Moment hierarchy for the spin-1/2 Heisenberg model on the stacked kagome lattice, J = (−0.4, 1)

Spins 1/2 sit on the infinite stacked kagome lattice (identical layers directly above each other). Its 3D cell has three sites (A1 to A3), and A2(0,1,0) is A2 shifted by (0,1,0) cells. Each cell's nine bonds form two symmetry classes:
class 1, J₁ = −0.4: A1–A2, A1–A2(0,1,0), A1–A3, A1–A3(−1,1,0), A2–A3, A2–A3(−1,0,0) (in a layer, making sheets)
class 2, J₂ = 1: A1–A1(0,0,1), A2–A2(0,0,1), A3–A3(0,0,1) (between layers, making chains)
H = Σ J Sᵢ·Sⱼ counts each bond once, with ħ = 1. Bound the ground-state energy per site, e.

Bounds and proved ranges are rounded outwards (lower ends down, upper ends up), and a tiny safety margin can shift even round values. Gaps and percentages come from the printed numbers.

Let c₁, c₂ be the means of ⟨S·S⟩ over each class. Then e = −0.8 c₁ + c₂. Adding angular momenta shows −c₁ ≥ −1/4 on a bond and 2c₂ ≥ −1 on a two-arm star (A1, A1(0,0,1), A1(0,0,−1)). Multiplying by 0.8 and 0.5 and summing gives e ≥ −0.7000.

Any state bounds e from above. These repeat a unit along the given cell vectors, perhaps with commuting or disjoint gates on top, so that interval arithmetic can evaluate them on the infinite lattice.
optimized unit | repeated by | e ≤
six unentangled spins | (1,0,0) (0,1,0) (0,0,2) | −0.45 + 10⁻⁶
six spins with 18 commuting gates exp(−iθSᶻSᶻ), one a bond, in local axes | (1,0,0) (0,1,0) (0,0,2) | −0.5374
one 12-site and one 6-site cluster | (1,0,2) (1,−1,−2) (0,1,−2) | −0.5276
one 12-site cluster joined by three 4-site gates | (1,0,0) (0,1,2) (0,1,−2) | −0.5443

The matrix ⟨P†Q⟩ over any list of operators is positive semidefinite in every state. A ground state averaged over symmetries keeps its energy, so entries can be equated under translations and 24 point operations, and many vanish or coincide by spin symmetries and time reversal. Optimizing over the remaining entries, or moments, is a semidefinite program, whose dual certificate is verified in interval arithmetic. The list is centred on A1, with 1 included, and reach is the sum of an operator's sites' distances from the centre, in bonds. For example, with A1, A2, A1(0,0,1) as sites 0 to 2, the matrix's real part, summed over components, includes
P \ Q | S₀ | S₁ | S₂ | iS₀×S₁ | iS₀×S₂
S₀ | 3/4 | c₁ | c₂ | −c₁ | −c₂
S₁ | c₁ | 3/4 | ⟨S₁·S₂⟩ | c₁ | 0
S₂ | c₂ | ⟨S₁·S₂⟩ | 3/4 | 0 | c₂
iS₀×S₁ | −c₁ | c₁ | 0 | 3/8 − (1/2)c₁ | (1/2)⟨S₁·S₂⟩
iS₀×S₂ | −c₂ | 0 | c₂ | (1/2)⟨S₁·S₂⟩ | 3/8 − (1/2)c₂

rung | operators added (how many) | moments | e ≥ | relative gap to −0.5443 | uncertified c₁, c₂ | seconds
1 | Sᵢ to reach 1 (7) | 6 | −1.3501 | 148% | 0.75, −0.75 | <0.1
2 | Sᵢ to reach 3 (65) | 60 | −1.3501 | 148% | 0.75, −0.75 | <0.1
3 | Sᵢ·Sⱼ on bonds to reach 4 (42) | 122 | −0.6973 | 28% | 0.20, −0.54 | 0.1
4 | Sᵢ×Sⱼ on bonds to reach 6 (130) | 570 | −0.5819 | 6.9% | 0.20, −0.42 | 1
5 | rank-2 SᵢSⱼ on bonds to reach 4 (42) | 570 | −0.5819 | 6.9% | 0.20, −0.42 | 1
6 | products of spins two steps apart to reach 2 (93) | 1217 | −0.5705 | 4.8% | 0.19, −0.42 | 3
7 | three-spin products to reach 2 (60) | 1346 | −0.5670 | 4.2% | 0.19, −0.42 | 4
8 | Sᵢ to reach 4 (137); Sᵢ·Sⱼ on bonds to reach 8 (304); rank-2 SᵢSⱼ on bonds to reach 8 (304); products of spins two steps apart to reach 3 (141); three-spin products to reach 4 (260) | 6254 | −0.5626 | 3.4% | 0.19, −0.41 | 170
Rank 2 is the symmetric traceless part of the tensor product, and pairs two steps apart get all three products. Three-spin products live on connected triples, as Sᵢ(Sⱼ·Sₖ) and Sᵢ·(Sⱼ×Sₖ). The levels of a two-arm star require 2c₂ ≥ −1, but rungs 1, 2 and 3 have −1.50, −1.50 and −1.08. Rung 4 has −0.84.

Starting from rung 7's −0.5670, each group of operators is either dropped or extended by one shell, and the extensions' gains were used to choose rung 8:
operators | e ≥ if dropped | next reach (how many) | moments | e ≥ if extended
Sᵢ | −0.5831 | 4 (137) | 1823 | −0.5653
Sᵢ·Sⱼ on bonds | −0.5671 | 5 (108) | 1609 | −0.5669
Sᵢ×Sⱼ on bonds | −0.5808 | 7 (260) | 2256 | −0.5649
rank-2 SᵢSⱼ on bonds | −0.5670 | 5 (108) | 1609 | −0.5670
products of spins two steps apart | −0.5726 | 3 (141) | 1646 | −0.5668
three-spin products | −0.5705 | 3 (164) | 1558 | −0.5650
Dropping Sᵢ costs most, 0.0161 or 71% of that rung's gap. Adding Sᵢ·Sⱼ on bonds gained 0.6528 at first, but only 0.0001 of that is lost by dropping them now.

Rung 8 raises the −0.7000 worked out above to −0.5626, with a separate certificate that isn't printed. So −0.5626 ≤ e ≤ −0.5443, which is 0.0943 to 0.1126 below the unentangled state's −0.45. Quantum Monte Carlo on 1080 sites at temperature 1/40 gives an uncertified −0.5510 ± 0.0001, 63% of the way from the lower bound to the upper. Minimizing and maximizing a mean under rung 7 and e ≤ −0.5443 bounds it too.
symmetry-averaged mean | rung 8, uncertified | best trial state | proved range
c₁ | 0.188 | 0.188 | 0.116 to 0.235
c₂ | −0.412 | −0.394 | −0.452 to −0.356
S·S on A1–A2(0,0,1) (2 steps) | −0.200 | not run | −0.263 to −0.116
S·S on A1–A2(1,0,0) (2 steps) | 0.170 | not run | −0.010 to 0.236
S·S on A1–A1(1,0,0) (3 steps) | 0.172 | not run | ≥ −0.108
S·S on A1–A2(1,0,1) (3 steps) | −0.177 | not run | −0.269 to 0.015
S·S on A1–A1(1,0,1) (4 steps) | −0.176 | not run | not run

At other values of J₁, rung 7 and a state with commuting gates, its repeating unit and angles chosen afresh for each row, give these bounds, beside the rung's uncertified means:
J₁ | e ≥ | e ≤ | relative gap | c₁ | c₂ | S·S on A1–A2(0,0,1)
−1 | −0.8264 | −0.7988 | 3.5% | 0.23 | −0.36 | −0.25
−0.8 | −0.7352 | −0.7074 | 3.9% | 0.22 | −0.38 | −0.25
−0.6 | −0.6477 | −0.6196 | 4.5% | 0.21 | −0.39 | −0.23
−0.2 | −0.5000 | −0.4643 | 7.7% | 0.14 | −0.44 | −0.15
0 | −0.4615 | −0.4045 | 14% | 0.00 | −0.46 | 0.00
0.4 | −0.5403 | −0.4747 | 14% | −0.14 | −0.43 | 0.11